Adsorbed layer on the honeycomb lattice, with a hard core, V₆, V₇ and V₈

The infinite honeycomb lattice consists of the integer points (x, y) with x − y not divisible by 3, with metric R² = x² + xy + y². Each site has an occupation n = 0 or 1, and H = Σ V nᵢnⱼ, counting each pair once, with couplings labelled by symmetry class. No two particles may form a pair of class 1, 2, 3, 4 or 5. The particles model adatoms on the threefold hollows of a close-packed layer, ignoring any lower symmetry of the substrate.

class | R² | example | pairs per site
1 | 1 | (1,0) to (0,1) | 3/2
2 | 3 | (2,0) to (0,1) | 3
3 | 4 | (−1,0) to (1,0) | 3/2
4 | 7 | (−2,0) to (0,1) | 3
5 | 9 | (−2,0) to (1,0) | 3
6 | 12 | (−2,0) to (0,2) | 3
7 | 13 | (4,0) to (0,1) | 3
8 | 16 | (−2,0) to (2,0) | 3/2

Bound the least energy per site E₀ at each coverage θ from 0 to close packing, for (V₆, V₇, V₈) = (12, 5, 7), (5, 3, 2), (12, 11, 1), (6, 6, 1) and (4, 4, 1).

With spatial averages θ = ⟨n⟩ and P = ⟨nᵢnⱼ⟩, the energy per site is E = 3V₆P₆ + 3V₇P₇ + (3/2)V₈P₈. An inequality that holds in every state of a small cluster can be averaged over all the cluster's symmetry images. That makes it a linear constraint on these moments in any configuration, periodic or not. Below, a, b, c, … are the values on a cluster's sites, in order, and brackets give the classes of their pairs. Coexisting domains of two structures attain the chord between their points (θ, E). Kanamori's method proves a chord to be E₀ by writing E minus the chord as a sum of nonnegative terms.

For (12, 5, 7), E = 36P₆ + 15P₇ + (21/2)P₈. A search of periodic cells suggests these structures, with moments (θ, P₆, P₇, P₈):
I: the empty lattice; (0, 0, 0, 0); E = 0
II: particles only where 4x − y ≡ 1 mod 21 (14-site √7×√7 cell); (1/14, 0, 0, 0); E = 0
III: particles only at (4,0), (0,1), with periods (3,3), (6,−6) (24-site cell); (1/12, 0, 1/36, 0); E = 5/12
IV: particles only where 4x − y ≡ 1, 17 mod 33 (22-site cell); (1/11, 0, 1/33, 1/33); E = 17/22
V: particles only where 7x − y ≡ 1, 20 mod 30 (20-site cell); (1/10, 1/30, 1/60, 0); E = 29/20
VI: particles only at (−1,−2), (4,−1), (−5,0), (0,1), (6,2), (2,3), with periods (8,−4), (1,10) (56-site cell); (3/28, 1/21, 1/42, 0); E = 29/14
VII: particles only at (1,0), with periods (2,2), (−2,4) (8-site 2×2 cell); (1/8, 1/8, 0, 0); E = 9/2

Chord I–II is exact, as E = 36P₆ + 15P₇ + (21/2)P₈ ≥ 0.
On the 12-site cluster a (0,−2), b (2,−2), c (0,−1), d (1,−1), e (−2,0), f (−1,0), g (1,0), k (2,0), l (−1,1), m (0,1), o (−2,2), p (0,2) [57 pairs excluded; ak, ao, be, bp, ep, ko in class 6; ap, bo, ek in 8], the integer N = a+b+c+d+e+f+g+k+l+m+o+p has ⟨N⟩ = 12θ and ⟨N²⟩ = 12θ + 12P₆ + 6P₈, so (N−1)(N−2) ≥ 0 gives L₁ = 1 − 12θ + 6P₆ + 3P₈ ≥ 0.
On the 18-site cluster a (2,−2), b (3,−2), c (0,−1), d (1,−1), e (3,−1), f (4,−1), g (−1,0), k (1,0), l (2,0), m (4,0), o (−1,1), p (0,1), r (2,1), s (3,1), t (0,2), u (1,2), v (−1,3), w (1,3), add these lines, whose means follow the arrows:
  −(c + f + g + m) − 2(a + b + d + e + k + l + o + p + r + s + t + u) → −28θ
  2(am + at + bg + bu + ds + eo) + cr + dv + ew + fp + gu + mt → 18P₆
  2(as + au + bo + bt) + cu + cv + dm + eg + ft + fw + gr + mp → 16P₇
  2os → 2P₈
  cs + fo − (gw + mv) → 0, in a further class 9, with R² = 19
  gs + mo − (cw + fv) → 0, in a further class 10, with R² = 21
Over 80 allowed states the least sum is −2, so L₂ = 1 − 14θ + 9P₆ + 8P₇ + P₈ ≥ 0.
Chord II–III is not proved: E − (35θ − 125/48) = (35/48)L₁ + (15/8)L₂ + (59/4)P₆ + (103/16)P₈ ≥ 0 falls 5/48 short, at moments (1/12, 0, 1/48, 0) for which no structure was found.
Chord III–IV is not proved: E − (47θ − 173/48) = (83/48)L₁ + (15/8)L₂ + (35/4)P₆ + (55/16)P₈ ≥ 0 falls 5/48 short, at moments (1/12, 0, 1/48, 0) for which no structure was found.
On a (2,−2), b (3,−2), c (0,−1), d (1,−1), e (3,−1), f (−1,0), g (1,0), k (2,0), l (−1,1), m (0,1), o (2,1), p (0,2), r (1,2) [66 pairs excluded; ap, bf, br, co, el, fr in 6; ar, bl, bp, cr, ef, fo in 7], N = a+b+c+d+e+f+g+k+l+m+o+p+r has ⟨N⟩ = 13θ and ⟨N²⟩ = 13θ + 12P₆ + 12P₇, so (N−1)(N−2) ≥ 0 gives L₃ = 1 − 13θ + 6P₆ + 6P₇ ≥ 0.
Chord IV–V is exact, as E − ((149/2)θ − 6) = (7/2)L₁ + (5/2)L₃ ≥ 0.
On a (2,−2), b (0,−1), c (1,−1), d (3,−1), e (−1,0), f (1,0), g (2,0), k (−1,1), l (0,1), m (2,1), o (0,2), p (1,2) [58 pairs excluded; ao, bm, dk, ep in 6; ap, bp, de, em in 7], N = a+b+c+d+e+f+g+k+l+m+o+p has ⟨N⟩ = 12θ and ⟨N²⟩ = 12θ + 8P₆ + 8P₇, so (N−1)(N−2) ≥ 0 gives L₄ = 1 − 12θ + 4P₆ + 4P₇ ≥ 0.
Chord V–VI is exact, as E − (87θ − 29/4) = (7/2)L₁ + (15/4)L₄ ≥ 0.
On a (1,−1), b (4,0), c (0,1), d (0,2) [ac, ad, cd excluded; bd in 6; ab, bc in 7], N = a−b+c+d has ⟨N⟩ = 2θ and ⟨N²⟩ = 4θ − 2P₆ − 4P₇, so N(N−1) ≥ 0 gives L₅ = θ − P₆ − 2P₇ ≥ 0.
Chord VI–VII is not proved: E − (136θ − 457/36) = (7/9)L₁ + (143/12)L₄ + (49/3)L₅ + (49/6)P₈ ≥ 0 falls 7/36 short, at moments (1/9, 1/18, 1/36, 0) for which no structure was found.
Also 1/8 − θ = (1/8)L₄ + (1/2)L₅ + (1/2)P₇, so VII is close-packed.

So at chemical potential μ the ground state has θ = 1/10 for 149/2 < μ < 87. This leaves out the structures next to an unproved chord. A linear program at fixed θ also bounds E₀, starting from the range that the one-site moment leaves each term alone (Fréchet's inequalities). The table gives its bound at the θ of II, III, IV, V, VI and VII as larger clusters are admitted, and the worst gap there, relative to |E| = 9/2 of VII.

θ | 1/14 | 1/12 | 1/11 | 1/10 | 3/28 | 1/8 | gap
each term alone (Fréchet) | 0 | 0 | 0 | 0 | 0 | 0 | 100%
plus L on ≤ 4 sites | 0 | 0 | 0 | 0 | 0 | 0 | 100%
plus L on ≤ 12 sites | 0 | 0 | 29/44 | 29/20 | 29/14 | 9/2 | 9.3%
plus L on ≤ 13 sites | 0 | 5/24 | 17/22 | 29/20 | 29/14 | 9/2 | 4.6%
plus L on ≤ 18 sites | 0 | 5/16 | 17/22 | 29/20 | 29/14 | 9/2 | 2.3%

For (5, 3, 2), E = 15P₆ + 9P₇ + 3P₈. The candidates are:
I: θ = 0, E = 0
II: θ = 1/14, E = 0
IV: θ = 1/11, E = 4/11
V: θ = 1/10, E = 13/20
VI: θ = 3/28, E = 13/14
VII: θ = 1/8, E = 15/8

Chord I–II is exact, as E = 15P₆ + 9P₇ + 3P₈ ≥ 0.
Chord II–IV is not proved: E − ((56/3)θ − 197/144) = (35/144)L₁ + (9/8)L₂ + (41/12)P₆ + (55/48)P₈ ≥ 0 falls 5/144 short, at moments (1/12, 0, 1/48, 0) for which no structure was found.
Chord IV–V is exact, as E − ((63/2)θ − 5/2) = L₁ + (3/2)L₃ ≥ 0.
Chord V–VI is exact, as E − (39θ − 13/4) = L₁ + (9/4)L₄ ≥ 0.
Chord VI–VII is not proved: E − (53θ − 173/36) = (2/9)L₁ + (55/12)L₄ + (14/3)L₅ + (7/3)P₈ ≥ 0 falls 1/18 short, at moments (1/9, 1/18, 1/36, 0) for which no structure was found.
So θ = 1/10 for 63/2 < μ < 39. This leaves out the structures next to an unproved chord. At θ = 1/8 the linear program's bound, with Fréchet's inequalities always kept, drops from 15/8 to 23/16 without L₄ and 13/8 without L₅. No other single L matters there.

For (12, 11, 1), E = 36P₆ + 33P₇ + (3/2)P₈. The candidates are:
I: θ = 0, E = 0
II: θ = 1/14, E = 0
VIII: particles only at (4,−3), (0,1), (5,1), (0,5), with periods (9,0), (0,9) (54-site 3√3×3√3 cell); (2/27, 0, 0, 1/27); E = 1/18
IX: particles only where 4x − y ≡ 1, 17 mod 36 (24-site cell); (1/12, 0, 1/72, 1/18); E = 13/24
IV: θ = 1/11, E = 23/22
V: θ = 1/10, E = 7/4
VI: θ = 3/28, E = 5/2
VII: θ = 1/8, E = 9/2

Chord I–II is exact, as E = 36P₆ + 33P₇ + (3/2)P₈ ≥ 0.
Chord II–VIII is exact, as E − (21θ − 3/2) = (3/2)L₂ + (45/2)P₆ + 21P₇ ≥ 0.
On a (2,−2), b (3,−2), c (0,−1), d (1,−1), e (3,−1), f (4,−1), g (−1,0), k (1,0), l (2,0), m (4,0), o (−1,1), p (0,1), r (2,1), s (3,1), t (−2,2), u (0,2), v (1,2), w (3,2), β (−1,3), γ (1,3), add:
  −(c + f) − 2(a + b + d + e + g + k + l + m + p + r + u + v) → −26θ
  2(am + au + bg + bv + gv + mu) + cr + fp → 14P₆
  2(as + av + bo + bu + dm + eg + gr + mp) + cv + cβ + fu + fγ → 20P₇
  −2os → −2P₈
  2(aw + bt) + cm + fg − (cγ + fβ) − 2(ow + st) → 0, in class 10
  2gm − 2tw → 0, in a further class 11, with R² = 25
Over 115 allowed states the least sum is −2, so L₆ = 1 − 13θ + 7P₆ + 10P₇ − P₈ ≥ 0.
Chord VIII–IX is exact, as E − ((105/2)θ − 23/6) = (8/3)L₂ + (7/6)L₆ + (23/6)P₆ ≥ 0.
Chord IX–IV is exact, as E − ((133/2)θ − 5) = (3/2)L₂ + (7/2)L₃ + (3/2)P₆ ≥ 0.
Chord IV–V is exact, as E − ((155/2)θ − 6) = (1/2)L₁ + (11/2)L₃ ≥ 0.
Chord V–VI is exact, as E − (105θ − 35/4) = (1/2)L₁ + (33/4)L₄ ≥ 0.
Chord VI–VII is not proved: E − (112θ − 343/36) = (1/9)L₁ + (113/12)L₄ + (7/3)L₅ + (7/6)P₈ ≥ 0 falls 1/36 short, at moments (1/9, 1/18, 1/36, 0) for which no structure was found.
So θ = 1/14 for 0 < μ < 21, θ = 2/27 for 21 < μ < 105/2, θ = 1/12 for 105/2 < μ < 133/2, θ = 1/11 for 133/2 < μ < 155/2 and θ = 1/10 for 155/2 < μ < 105. This leaves out the structures next to an unproved chord. At θ = 1/8 the linear program's bound drops from 9/2 to 59/16 without L₄ and 35/8 without L₅. No other single L matters there.

For (6, 6, 1), E = 18P₆ + 18P₇ + (3/2)P₈. The candidates are:
I: θ = 0, E = 0
II: θ = 1/14, E = 0
VIII: θ = 2/27, E = 1/18
IX: θ = 1/12, E = 1/3
V: θ = 1/10, E = 9/10
VII: θ = 1/8, E = 9/4

Chord I–II is exact, as E = 18P₆ + 18P₇ + (3/2)P₈ ≥ 0.
Chord II–VIII is exact, as E − (21θ − 3/2) = (3/2)L₂ + (9/2)P₆ + 6P₇ ≥ 0.
On a (2,−2), b (3,−2), c (0,−1), d (1,−1), e (3,−1), f (4,−1), g (−1,0), k (1,0), l (2,0), m (4,0), o (−1,1), p (0,1), r (2,1), s (3,1), t (−2,2), u (0,2), v (1,2), w (3,2), β (−2,3), γ (−1,3), ζ (1,3), η (2,3), κ (−1,4), ξ (0,4), add:
  −(a + b + c + f + g + m + t + w + β + η + κ + ξ) − 2(d + e + o + s + γ + ζ) − 3(k + l + p + r + u + v) → −42θ
  am + au + bg + bv + cr + cβ + ds + dγ + eo + eζ + fp + fη + gv + kw + kκ + lt + lξ + mu + oζ + pη + rβ + sγ + tξ + wκ → 24P₆
  as + av + bo + bu + cv + cγ + dm + dβ + eg + eη + fu + fζ + gr + kη + kξ + lβ + lκ + mp + oξ + pw + rt + sκ + tζ + wγ → 24P₇
  dζ + eγ + os → 3P₈
Over 235 allowed states the least sum is −3, so L₇ = 1 − 14θ + 8P₆ + 8P₇ + P₈ ≥ 0.
Chord VIII–IX is exact, as E − (30θ − 13/6) = (1/3)L₆ + (11/6)L₇ + P₆ ≥ 0.
Chord IX–V is exact, as E − (34θ − 5/2) = L₃ + (3/2)L₇ ≥ 0.
Chord V–VII is exact, as E − (54θ − 9/2) = (9/2)L₄ + (3/2)P₈ ≥ 0.
So θ = 1/14 for 0 < μ < 21, θ = 2/27 for 21 < μ < 30, θ = 1/12 for 30 < μ < 34 and θ = 1/10 for 34 < μ < 54. At θ = 1/8 the linear program's bound drops from 9/4 to 15/8 without L₄. No other single L matters there.

For (4, 4, 1), E = 12P₆ + 12P₇ + (3/2)P₈. The candidates are:
I: θ = 0, E = 0
II: θ = 1/14, E = 0
V: θ = 1/10, E = 3/5
VII: θ = 1/8, E = 3/2

Chord I–II is exact, as E = 12P₆ + 12P₇ + (3/2)P₈ ≥ 0.
Chord II–V is exact, as E − (21θ − 3/2) = (3/2)L₇ ≥ 0.
Chord V–VII is exact, as E − (36θ − 3) = 3L₄ + (3/2)P₈ ≥ 0.
So θ = 1/14 for 0 < μ < 21 and θ = 1/10 for 21 < μ < 36. At θ = 1/8 the linear program's bound drops from 3/2 to 5/4 without L₄. No other single L matters there.

The searches whose results were kept took 1 s, with candidate clusters and inequalities already listed.